# Squares built from the electrons' equations of motion: the π electrons of the phenoxy radical with its O–C2 bond stretched to 1.45 Å

The phenoxy radical (C₆H₅O, SMILES [O]c1ccccc1, with its heavy atoms numbered from the left), with its O–C2 bond stretched from 1.24 to 1.45 Å. Bond lengths in Å: C3–C4, C6–C7 1.37; C4–C5, C5–C6 1.40. We keep 7 electrons in 7 atom-centred combinations of ROHF/6-31G orbitals of the doublet, and freeze the other 42. They are 1 = p(O), 2 = p(C2), 3 = p(C3), 4 = p(C4), 5 = p(C5), 6 = p(C6), 7 = p(C7). Only the Coulomb integrals (pp|qq) are kept, and the mean field of the others is included in h. Off-diagonal elements of h that are smaller than 20 millihartree are dropped.

H = Σ h_pq E_pq + ½ Σ (pq|rs) (E_pq E_rs − δ_qr E_ps), where E_pq = a†_p↑ a_q↑ + a†_p↓ a_q↓. It is defined by these rounded integrals, in units of 5 millihartree, with h_pq = h_qp and (pq|rs) = (qp|rs) = (rs|pq). Any others are zero.
h11 = −355, h22 = −392, h33 = −362, h44 = −349, h55 = −345, h66 = −349, h77 = −362, h12 = −22, h23 = −25, h27 = −25, h34 = −29, h45 = −28, h56 = −28, h67 = −29
(11|11) = 164, (11|22) = 65, (11|33) = 40, (11|44) = 27, (11|55) = 24, (11|66) = 27, (11|77) = 40, (22|22) = 127, (22|33) = 63, (22|44) = 40, (22|55) = 35, (22|66) = 40, (22|77) = 63, (33|33) = 125, (33|44) = 65, (33|55) = 41, (33|66) = 36, (33|77) = 40, (44|44) = 126, (44|55) = 65, (44|66) = 41, (44|77) = 36, (55|55) = 125, (55|66) = 65, (55|77) = 41, (66|66) = 126, (66|77) = 65, (77|77) = 125

Proved bounds are rounded outwards, and the gaps between them come from the printed numbers. Means, estimates and other approximate numbers below are rounded one at a time, so a list of them can miss its exact total in the last digit, and one that shows as zero may just be small. The bounds and gains that are used to compare choices come from unrounded coefficients, so a proof with rounded ones can differ from them. Choices that are combined are tuned again together, so their gains do not simply add.

The aim is to bound the lowest energy E of 7 electrons from below, with one pair of squares for each spin orbital. Write a1 = a_1↑, s1↓ = 2 a†_1↓ a_1↓ − 1, z1 = E_11 − 1, T12 = E_12 + E_21 and |A|² = A†A. In these terms,
H = −1555 − 50 z1 − 22.5 z2 − 14.5 z3 − 12 z4 − 11.5 z5 − 12 z6 − 14.5 z7 − 22 T12 − 25 T23 − 25 T27 − 29 T34 − 28 T45 − 28 T56 − 29 T67 + 82 z1² + 63.5 z2² + 62.5 z3² + 63 z4² + 62.5 z5² + 63 z6² + 62.5 z7² + 65 z1 z2 + 40 z1 z3 + 27 z1 z4 + 24 z1 z5 + 27 z1 z6 + 40 z1 z7 + 63 z2 z3 + 40 z2 z4 + 35 z2 z5 + 40 z2 z6 + 63 z2 z7 + 65 z3 z4 + 41 z3 z5 + 36 z3 z6 + 40 z3 z7 + 65 z4 z5 + 41 z4 z6 + 36 z4 z7 + 65 z5 z6 + 41 z5 z7 + 65 z6 z7

## A trial state

For an upper bound use a Gutzwiller state ψ. Start from the determinant with these molecular orbitals, given as unnormalized combinations of orbitals 1 to 7:
two electrons in each of (−2, 1, 15, 20, 13, 0, −6), (−2, 1, −6, 0, 13, 20, 15) and (20, 19, 11, 1, −4, 1, 11)
one up electron in (20, −9, −9, 1, 8, 1, −9)
Expand it in occupations of the original orbitals, and multiply each term by g_p for every doubly occupied p, with g = (0.3, 0.7, 0.65, 0.7, 0.65, 0.7, 0.65).
Summing exactly over its determinants gives, after rounding,
⟨z⟩ ≈ (0.06, 0.02, −0.03, −0.01, −0.02, −0.01, −0.03), with the variances (0.09, 0.37, 0.36, 0.37, 0.36, 0.37, 0.36)
⟨T12⟩ ≈ 0.65, ⟨T23⟩ ≈ 1.16, ⟨T27⟩ ≈ 1.16, ⟨T34⟩ ≈ 1.30, ⟨T45⟩ ≈ 1.23, ⟨T56⟩ ≈ 1.23, ⟨T67⟩ ≈ 1.30
and E ≤ −1695.67.

## The squares

The commutator [a_p, H] is a sum of hops h_pq a_q, plus a_p times the potential of the other electrons. Take an operator of that form, with adjustable coefficients:
B_p = (φ_p + Δ_p s_p↓) a_p + Σ f_pq a_q, with φ_p = v_p + Σ Λ_pq z_q, and both sums over q ≠ p.
If B_p were exactly [a_p, H − μN], and removing an electron from p and adding one to it each cost a sharp energy w, measured from the chemical potential μ, then w a_p + B_p and w a_p† − B_p† would both annihilate the ground state. Scaling w and B_p together only changes the weight of their squares, so our w needn't be that energy. So let G_p be (|w a_p + B_p|² + |w a_p† − B_p†|²)/4w, plus the same with the spins exchanged. Its terms with six fermion operators cancel, and expanding gives
G_p = w/2 + ½ Σ f_pq (1 − Λ_pq/2w) T_pq + Δ_p (2 z_p² − 1) + (1 + Δ_p/w) φ_p z_p + (Σ f_pq² + Δ_p² + φ_p²)/2w ≥ 0.
We allow an f_pq only where h_pq isn't zero. Then f_pq + f_qp ≈ 2 h_pq would pay for a whole hop, though it is usually best to pay for only part. Each Δ_p takes 2 Δ_p z_p² out of the repulsion, and the constant is least when w² ≈ Σ f_pq² + Δ_p² + v_p². Whatever hopping is left over can still be bounded by filling levels, and whatever repulsion is left over can be dropped, so long as it stays positive.

## Using only each orbital's own repulsion

Begin with every Λ = 0. For charges that add up to zero, the repulsion is at least about 21.0 Σ z², so equal Δ could be at most about 10.5. Tuning all the coefficients numerically, and keeping the best of five attempts after rounding, gives
w1 = 37.1, B1 = (−13.2 + 31.8 s1↓) a1 − 18.9 a2
w2 = 23.2, B2 = (0.4 + 7.1 s2↓) a2 − 11.8 a1 − 13.2 a3 − 13.2 a7
w3 = 30.1, B3 = (1.8 + 13.4 s3↓) a3 − 17.1 a2 − 20.8 a4
w4 = 25.1, B4 = (0.9 + 8.3 s4↓) a4 − 17.4 a3 − 16.1 a5
w5 = 29.7, B5 = (1.7 + 12.4 s5↓) a5 − 19.1 a4 − 19.1 a6
w6 = 25.1, B6 = (0.9 + 8.3 s6↓) a6 − 16.1 a5 − 17.4 a7
w7 = 30.1, B7 = (1.8 + 13.4 s7↓) a7 − 17.1 a2 − 20.8 a6

Expanded and rounded, without the terms that round to zero, these give
G1 ≈ 7.5 − 24.5 z1 − 9.5 T12 + 63.6 z1²
G2 ≈ 16.1 + 0.5 z2 − 5.9 T12 − 6.6 T23 − 6.6 T27 + 14.2 z2²
G3 ≈ 16.7 + 2.6 z3 − 8.6 T23 − 10.4 T34 + 26.8 z3²
G4 ≈ 16.8 + 1.2 z4 − 8.7 T34 − 8.1 T45 + 16.6 z4²
G5 ≈ 17.4 + 2.4 z5 − 9.6 T45 − 9.6 T56 + 24.8 z5²
G6 ≈ 16.8 + 1.2 z6 − 8.1 T56 − 8.7 T67 + 16.6 z6²
G7 ≈ 16.7 + 2.6 z7 − 8.6 T27 − 10.4 T67 + 26.8 z7²

What the unrounded G leave is
H − Σ G ≈ −1663.1 − 25.5 z1 − 23 z2 − 17.1 z3 − 13.2 z4 − 13.9 z5 − 13.2 z6 − 17.1 z7 − 6.7 T12 − 9.9 T23 − 9.9 T27 − 9.9 T34 − 10.4 T45 − 10.4 T56 − 9.9 T67 + 18.4 z1² + 49.3 z2² + 35.7 z3² + 46.4 z4² + 37.7 z5² + 46.4 z6² + 35.7 z7² + 65 z1 z2 + 40 z1 z3 + 27 z1 z4 + 24 z1 z5 + 27 z1 z6 + 40 z1 z7 + 63 z2 z3 + 40 z2 z4 + 35 z2 z5 + 40 z2 z6 + 63 z2 z7 + 65 z3 z4 + 41 z3 z5 + 36 z3 z6 + 40 z3 z7 + 65 z4 z5 + 41 z4 z6 + 36 z4 z7 + 65 z5 z6 + 41 z5 z7 + 65 z6 z7
Exact elimination shows that its quadratic part W(z), before rounding, is nonnegative for charges that add up to zero, so we can drop the square W(z − m), with the tuned centre m = (0.19, −0.01, −0.05, −0.02, −0.04, −0.02, −0.05), which has the same sum as z. With the unrounded coefficients, that leaves a constant of at least −1521.63 and a matrix of terms in the E_pq whose eigenvalues, rounded down, are −40.2, −32.16, −28.99, −23.61, −9.18, −8.72 and 0.95. Filling the lowest gives E ≥ −1521.63 − 2·40.2 − 2·32.16 − 2·28.99 − 23.61 = −1747.94.

The lower bound is at most 52.27 below the upper bound. Evaluating each nonnegative part in ψ shows where that slack lies.

| part | slack |
| --- | --- |
| G1 | 5.86 |
| G2 | 2.25 |
| G3 | 2.83 |
| G4 | 1.67 |
| G5 | 2.66 |
| G6 | 1.67 |
| G7 | 2.83 |
| the dropped square W(z − m) | 27.03 |
| the one-electron part, above its minimum | 5.47 |

## Adding the other orbitals' charges

The Δ are limited by the patterns of charges on which W nearly vanishes, and it is smallest on about (1.0, −0.4, −0.4, 0.4, −0.6, 0.4, −0.4). These squares make each charge fluctuate, but say nothing about how different charges are correlated, so the bound acts as if they fluctuated together in the cheapest way. A term Λ_pq lets G_p limit the covariance of z_p and z_q, so it should help most where the covariance that the bound assumes is furthest from that in ψ. The table has the ten pairs with the largest (pp|qq) + |h_pq|, and we try no others. The last column is the gain from allowing that pair's two Λ (computed, allowing several squares for each orbital, and not proved).

| pair | covariance that the bound assumes | in ψ | gain |
| --- | --- | --- | --- |
| 1–2 | −0.11 | −0.05 | 0.61 |
| 2–3 | −0.30 | −0.12 | 2.09 |
| 2–7 | −0.30 | −0.12 | 2.09 |
| 3–4 | −0.30 | −0.15 | 2.95 |
| 3–5 | 0.28 | −0.02 | 3.37 |
| 4–5 | −0.31 | −0.14 | 3.08 |
| 4–6 | 0.33 | −0.02 | 4.59 |
| 5–6 | −0.31 | −0.14 | 3.08 |
| 5–7 | 0.28 | −0.02 | 3.37 |
| 6–7 | −0.30 | −0.15 | 2.95 |

A pair can help with others though not alone, so we start from all those in the table, and leave out each in turn, smallest gain first, if 90% of their combined gain remains. With several squares still allowed, all the pairs in the table would together gain about 15.91, and 2–3, 2–7, 3–4, 3–5, 4–5, 4–6, 5–6, 5–7 and 6–7 alone give 14.50 of that. Tuning again as before, with just one G for each orbital, gives
w1 = 25.8, B1 = (−10.3 + 21.6 s1↓) a1 − 13.7 a2
w2 = 49, B2 = (1.4 + 15.3 s2↓ + 4.5 z3 + 4.5 z7) a2 − 26.1 a1 − 26.3 a3 − 26.3 a7
w3 = 40.7, B3 = (3.5 + 20.7 s3↓ + 6.6 z2 + 9.7 z4) a3 − 21 a2 − 24.7 a4
w4 = 55.5, B4 = (3.4 + 22 s4↓ + 10.6 z3 + 10.2 z5 + 2 z6) a4 − 34.6 a3 − 32.3 a5
w5 = 48.3, B5 = (4.6 + 24.7 s5↓ + 6.2 z3 + 16.2 z4 + 16.2 z6 + 6.2 z7) a5 − 25.8 a4 − 25.8 a6
w6 = 55.5, B6 = (3.4 + 22 s6↓ + 2 z4 + 10.2 z5 + 10.6 z7) a6 − 32.3 a5 − 34.6 a7
w7 = 40.7, B7 = (3.5 + 20.7 s7↓ + 6.6 z2 + 9.7 z6) a7 − 21 a2 − 24.7 a6

Expanded and rounded, without the terms that round to zero, these give
G1 ≈ 6 − 18.9 z1 − 6.9 T12 + 43.2 z1²
G2 ≈ 32.7 + 1.8 z2 + 0.1 z3 + 0.1 z7 − 13.1 T12 − 12.5 T23 − 12.5 T27 + 30.6 z2² + 0.2 z3² + 0.2 z7² + 5.9 z2 z3 + 5.9 z2 z7 + 0.4 z3 z7
G3 ≈ 18 + 0.6 z2 + 5.3 z3 + 0.8 z4 − 9.6 T23 − 10.9 T34 + 0.5 z2² + 41.4 z3² + 1.2 z4² + 10 z2 z3 + 1.6 z2 z4 + 14.6 z3 z4
G4 ≈ 30.4 + 0.6 z3 + 4.7 z4 + 0.6 z5 + 0.1 z6 − 15.6 T34 − 14.7 T45 + z3² + 44 z4² + 0.9 z5² + 14.8 z3 z4 + 1.9 z3 z5 + 0.4 z3 z6 + 14.2 z4 z5 + 2.8 z4 z6 + 0.4 z5 z6
G5 ≈ 19.8 + 0.6 z3 + 1.5 z4 + 7 z5 + 1.5 z6 + 0.6 z7 − 10.7 T45 − 10.7 T56 + 0.4 z3² + 2.7 z4² + 49.4 z5² + 2.7 z6² + 0.4 z7² + 2.1 z3 z4 + 9.4 z3 z5 + 2.1 z3 z6 + 0.8 z3 z7 + 24.5 z4 z5 + 5.4 z4 z6 + 2.1 z4 z7 + 24.5 z5 z6 + 9.4 z5 z7 + 2.1 z6 z7
G6 ≈ 30.4 + 0.1 z4 + 0.6 z5 + 4.7 z6 + 0.6 z7 − 14.7 T56 − 15.6 T67 + 0.9 z5² + 44 z6² + z7² + 0.4 z4 z5 + 2.8 z4 z6 + 0.4 z4 z7 + 14.2 z5 z6 + 1.9 z5 z7 + 14.8 z6 z7
G7 ≈ 18 + 0.6 z2 + 0.8 z6 + 5.3 z7 − 9.6 T27 − 10.9 T67 + 0.5 z2² + 1.2 z6² + 41.4 z7² + 1.6 z2 z6 + 10 z2 z7 + 14.6 z6 z7

What the unrounded G leave is
H − Σ G ≈ −1710.2 − 31.1 z1 − 25.5 z2 − 21.1 z3 − 19.2 z4 − 19.7 z5 − 19.2 z6 − 21.1 z7 − 2.1 T12 − 2.8 T23 − 2.8 T27 − 2.5 T34 − 2.6 T45 − 2.6 T56 − 2.5 T67 + 38.8 z1² + 31.8 z2² + 19.5 z3² + 15.1 z4² + 11.2 z5² + 15.1 z6² + 19.5 z7² + 65 z1 z2 + 40 z1 z3 + 27 z1 z4 + 24 z1 z5 + 27 z1 z6 + 40 z1 z7 + 47.1 z2 z3 + 38.4 z2 z4 + 35 z2 z5 + 38.4 z2 z6 + 47.1 z2 z7 + 33.5 z3 z4 + 29.7 z3 z5 + 33.5 z3 z6 + 38.8 z3 z7 + 25.9 z4 z5 + 30 z4 z6 + 33.5 z4 z7 + 25.9 z5 z6 + 29.7 z5 z7 + 33.5 z6 z7
Exact elimination shows that its quadratic part W(z), before rounding, is nonnegative for charges that add up to zero, so we can drop the square W(z − m), with the tuned centre m = (0.21, 0, −0.05, −0.04, −0.04, −0.04, −0.04), which has the same sum as z. With the unrounded coefficients, that leaves a constant of at least −1568.59 and a matrix of terms in the E_pq whose eigenvalues, rounded down, are −25.76, −23.62, −22.56, −21.1, −17.61, −17.22 and −14.81. Filling the lowest gives E ≥ −1568.59 − 2·25.76 − 2·23.62 − 2·22.56 − 21.1 = −1733.57.

The lower bound is at most 37.90 below the upper bound. Evaluating each nonnegative part in ψ shows where that slack lies.

| part | slack |
| --- | --- |
| G1 | 4.46 |
| G2 | 5.18 |
| G3 | 4.47 |
| G4 | 4.38 |
| G5 | 5.15 |
| G6 | 4.38 |
| G7 | 4.47 |
| the dropped square W(z − m) | 3.87 |
| the one-electron part, above its minimum | 1.54 |

## Result

So −1733.57 ≤ E ≤ −1695.67 is proved for this Hamiltonian. The window is 37.90 wide (about 190 millihartree). Diagonalizing in floating point gives E ≈ −1700.44, which isn't part of the proof.